16 free fermions in a polyomino of 15 squares

A B C · ·
· D E F G
H I J K ·
L M N O ·

A to O are unit squares. Spinless fermions fill the lowest 16 levels λₙ of the continuum −∇² in their union, which has hard walls. Bound each level and the total energy. How sharp is Yang's inequality?

Bounds are rounded outwards (lower ones down, upper ones up). Gaps and percentages come from the printed bounds.

With area 15, the Li–Yau bound on the sum is 2π×16²/15 ≥ 107.2. Cutting the region into rectangles, and freeing each side that isn't entirely wall, lowers every level. A rectangle's levels are π² times the sum of (half-waves/length)² along x and y:

piece | size | hard on | levels/π²
A | 1×1 | left, bottom, top | (1/2)² + 1 = 5/4; too high: (3/2)² + 1 = 13/4
BC | 2×1 | right, top | (1/4)² + (1/2)² = 5/16; (3/4)² + (1/2)² = 13/16; too high: (5/4)² + (1/2)² = 29/16
DEF | 3×1 | left | (1/6)² + 0 = 1/36; (1/2)² + 0 = 1/4; (5/6)² + 0 = 25/36; (1/6)² + 1 = 37/36; (1/2)² + 1 = 5/4; too high: (7/6)² + 0 = 49/36
G | 1×1 | right, bottom, top | (1/2)² + 1 = 5/4; too high: (3/2)² + 1 = 13/4
HIJKLMNO | 4×2 | left, right, bottom | (1/4)² + (1/4)² = 1/8; (1/2)² + (1/4)² = 5/16; (1/4)² + (3/4)² = 5/8; (3/4)² + (1/4)² = 5/8; (1/2)² + (3/4)² = 13/16; 1 + (1/4)² = 17/16; (3/4)² + (3/4)² = 9/8; too high: 1 + (3/4)² = 25/16

Hard partitions raise every level:

piece | size | levels/π²
A | 1×1 | 1 + 1 = 2; too high: 1 + 2² = 5
BCDE | 2×2 | (1/2)² + (1/2)² = 1/2; (1/2)² + 1 = 5/4; 1 + (1/2)² = 5/4; 1 + 1 = 2; too high: (1/2)² + (3/2)² = 5/2
FG | 2×1 | (1/2)² + 1 = 5/4; 1 + 1 = 2; too high: (3/2)² + 1 = 13/4
HIJKLMNO | 4×2 | (1/4)² + (1/2)² = 5/16; (1/2)² + (1/2)² = 1/2; (3/4)² + (1/2)² = 13/16; (1/4)² + 1 = 17/16; (1/2)² + 1 = 5/4; 1 + (1/2)² = 5/4; (3/4)² + 1 = 25/16; (5/4)² + (1/2)² = 29/16; 1 + 1 = 2; too high: (1/4)² + (3/2)² = 37/16

Crouzeix–Raviart levels μₙ on triangles of diameter at most h give 1/λₙ ≤ 1/μₙ + (0.1893h)² (Liu). This proves λ₂₀ ≥ 22.7, which lets the Lehmann–Goerisch method turn 19 piecewise polynomial Ritz functions into lower bounds. Level by level, there are four lower bounds and two upper ones:

n | ≥ cut | ≥ enclosing 5×4 box | ≥ Liu | ≥ Lehmann | ≤ Ritz | ≤ partitioned
1 | 0.27 | 1.01 | 1.72 | 1.73341 | 1.73342 | 3.09
2 | 1.23 | 2.19 | 3.74 | 3.76811 | 3.76813 | 4.94
3 | 2.46 | 2.86 | 4.15 | 4.18186 | 4.18187 | 4.94
4 | 3.08 | 4.04 | 6.21 | 6.26879 | 6.26881 | 8.02
5 | 3.08 | 4.16 | 6.81 | 6.86440 | 6.86442 | 10.49
6 | 6.16 | 5.94 | 8.41 | 8.50298 | 8.50301 | 12.34
7 | 6.16 | 6.02 | 9.53 | 9.66933 | 9.66938 | 12.34
8 | 6.85 | 6.93 | 10.39 | 10.51321 | 10.51326 | 12.34
9 | 8.01 | 7.13 | 11.39 | 11.53294 | 11.53299 | 12.34
10 | 8.01 | 8.78 | 12.00 | 12.13774 | 12.13779 | 12.34
11 | 10.14 | 9.10 | 12.87 | 13.05895 | 13.05903 | 15.43
12 | 10.48 | 10.26 | 13.67 | 13.85897 | 13.85904 | 17.89
13 | 11.10 | 10.48 | 15.75 | 15.98370 | 15.98386 | 19.74
14 | 12.33 | 11.44 | 16.13 | 16.38204 | 16.38217 | 19.74
15 | 12.33 | 11.86 | 16.98 | 17.23953 | 17.24012 | 19.74
16 | 12.33 | 12.33 | 17.04 | 17.29417 | 17.29474 | 19.74

Below, bracketing sums the cut and partitioned columns, and the finer Liu row and the last row sum theirs. The other rows are separate runs. Rows with a polynomial degree use Lehmann–Goerisch and Ritz, on meshes that are plain or graded towards the re-entrant corners. Liu's totals are compared with the last upper bound.

method | size | total ≥ | total ≤ | gap/upper | time
bracketing | 5 and 4 pieces | 114 | 206 | 45% | –
Liu, h = 0.50 | 340 edges | 141.9 | – | 16% | 30 ms
Liu, h = 0.13 | 5680 edges | 166.7 | – | 1.4% | 0.6 s
degree 2 | 101 functions | no bound, as Ritz value 19 is 23.90 | 178.2 | – | 6 ms
degree 3 | 241 functions | 167.1 | 169.9 | 1.6% | 20 ms
degree 3, graded | 649 functions | 168.1 | 169.4 | 0.77% | 40 ms
degree 5, graded | 3021 functions | 168.9901 | 168.9921 | 0.0012% | 0.2 s

In the plane, Yang's second inequality limits each level to three times the mean of those before it. For n = 2 to 16, the Ritz values make that at most 5.21, 8.26, 9.69, 12.0, 13.7, 15.7, 17.6, 19.4, 21.1, 22.6, 24.1, 25.6, 27.3, 28.9, 30.4. It comes closest at n = 2, where Lehmann's bound is 72% of the limit.